The low levels of BeLi₂H₂¹¹⁺ as an uneven chain

Nuclei 1–5, of charges 3, 1, 4, 1, 3, are fixed on the z axis at 0, 0.6, 1.8, 3 and 3.6. An electron in ℝ³, at distances r₁, …, r₅ from them, has H = −½Δ − 3/r₁ − 1/r₂ − 4/r₃ − 1/r₄ − 3/r₅ in atomic units. Which levels lie below −5.78, and in what order?

Bounds are rounded outwards (lower ones down, upper ones up). Gaps come from the printed bounds.

The point group D∞h makes the sites within {1,5} and {2,4} equivalent. Sectors with axial angular momentum 0, 1, 2 are σ, π, δ, and g or u is the parity; πu and πg are 2-fold. The second level of σg is called 2σg. One s orbital on each of the 5 sites spans 3×σg and 2×σu, and the 15 p orbitals span 2×σg, 3×σu, 3×πu and 2×πg.

The table gives the distances Rᵢⱼ and, from their unrounded values, the potential of the other charges Zⱼ and ⟨H⟩ (rounded up) in each nucleus's own 1s orbital.
site | to 1 | to 2 | to 3 | to 4 | to 5 | Σ Zⱼ/Rᵢⱼ | 1s energy
1 | 0 | 0.6 | 1.8 | 3 | 3.6 | 5.06 | −9.42
2 | 0.6 | 0 | 1.2 | 2.4 | 3 | 9.75 | −7.15
3 | 1.8 | 1.2 | 0 | 1.2 | 1.8 | 5.00 | −12.9

By Birman–Schwinger, the levels below −(3.4)²/2 are as many as the eigenvalues above 3.4 of Σ ZᵢPᵢₙ/n, where Zᵢ is site i's charge and Pᵢₙ projects on its shell n of Sturmians (hydrogen orbitals with exponent 3.4) in the inner product of −½Δ + 5.78. Past shell N, replacing 1/n by 0 can only lower that count, and by 1/(N+1) only raise it. The larger count is finite once 12/(N+1) < 3.4, from N = 3 on. Interval arithmetic gives these numbers of levels in each sector, and of states in all:
N | σg | σu | πu | others | states | time
2 | ≥2 | ≥1 | ≥0 | ≥0 | ≥3 | 9 ms
3 | 2–6 | 1–5 | 0–3 | 0–2 | 3–21 | 20 ms
4 | 2–5 | 1–4 | 0–2 | 0–1 | 3–15 | 30 ms
6 | 2–3 | 2 | 1 | 0 | 6–7 | 30 ms
8 | 2–3 | 2 | 1 | 0 | 6–7 | 50 ms
12 | 3 | 2 | 1 | 0 | 7 | 0.1 s
Once angular momentum 3 has no level, the centrifugal term empties all higher ones. So exactly 7 states, not counting spin, lie below −5.78.

Moving the exponent from 3.4 until a count changes encloses each level E.
level | N=4 (60 ms) | N=8 (90 ms) | N=20 (1.1 s) | functions | last gap/(−E)
1σg | [−15.9, −9.8] | [−13.5, −12.3] | [−13.06, −12.94] | 530 | 0.9%
2σg | [−12.5, −7.3] | [−10.2, −8.8] | [−9.750, −9.662] | 530 | 0.9%
3σg | [−8.34, −4.26] | [−6.86, −5.75] | [−6.470, −6.381] | 530 | 1%
1σu | [−12.5, −7.6] | [−10.3, −9.0] | [−9.807, −9.726] | 520 | 0.8%
2σu | [−8.42, −4.66] | [−7.28, −6.52] | [−7.064, −7.018] | 520 | 0.7%
1πu | [−7.10, −5.06] | [−6.52, −6.40] | [−6.4917, −6.4891] | 480 | 0.04%
Of 11 pairs of levels in different sectors, these columns order 4, 7 and 10. N = 20 proves 1σg < (1σu, 2σg, overlapping) < 2σu < 1πu < 3σg.

The counts are also what Lehmann's method needs. If (H−λ)(H+5.78) is negative on the span of m independent trial functions of a sector, the top m of its counted levels lie above λ. With Ritz's upper bounds, even-tempered s, p, d and f Gaussians of that symmetry give
1σg in [−13.01072, −13.01054], 2σg in [−9.71607, −9.71594] and 3σg in [−6.43533, −6.43467] (167 functions, 6.6 s);
1σu in [−9.77570, −9.77558] and 2σu in [−7.04741, −7.04723] (143 functions, 6.3 s).
Taking the better of each pair of bounds, 1σg < 1σu < 2σg < 2σu < 1πu < 3σg.

The first excitation, to 1σu, costs between 3.23 and 3.24.

With all lengths times 0.5, N = 20 gives 1σg in [−18.208, −18.183], 1σu in [−14.356, −14.332], 2σg in [−12.801, −12.756], 2σu in [−7.281, −7.262], 1πu in [−9.43303, −9.43219] and 3σg in [−7.577, −7.558]. So on the way 2σu crosses 1πu and 2σu crosses 3σg.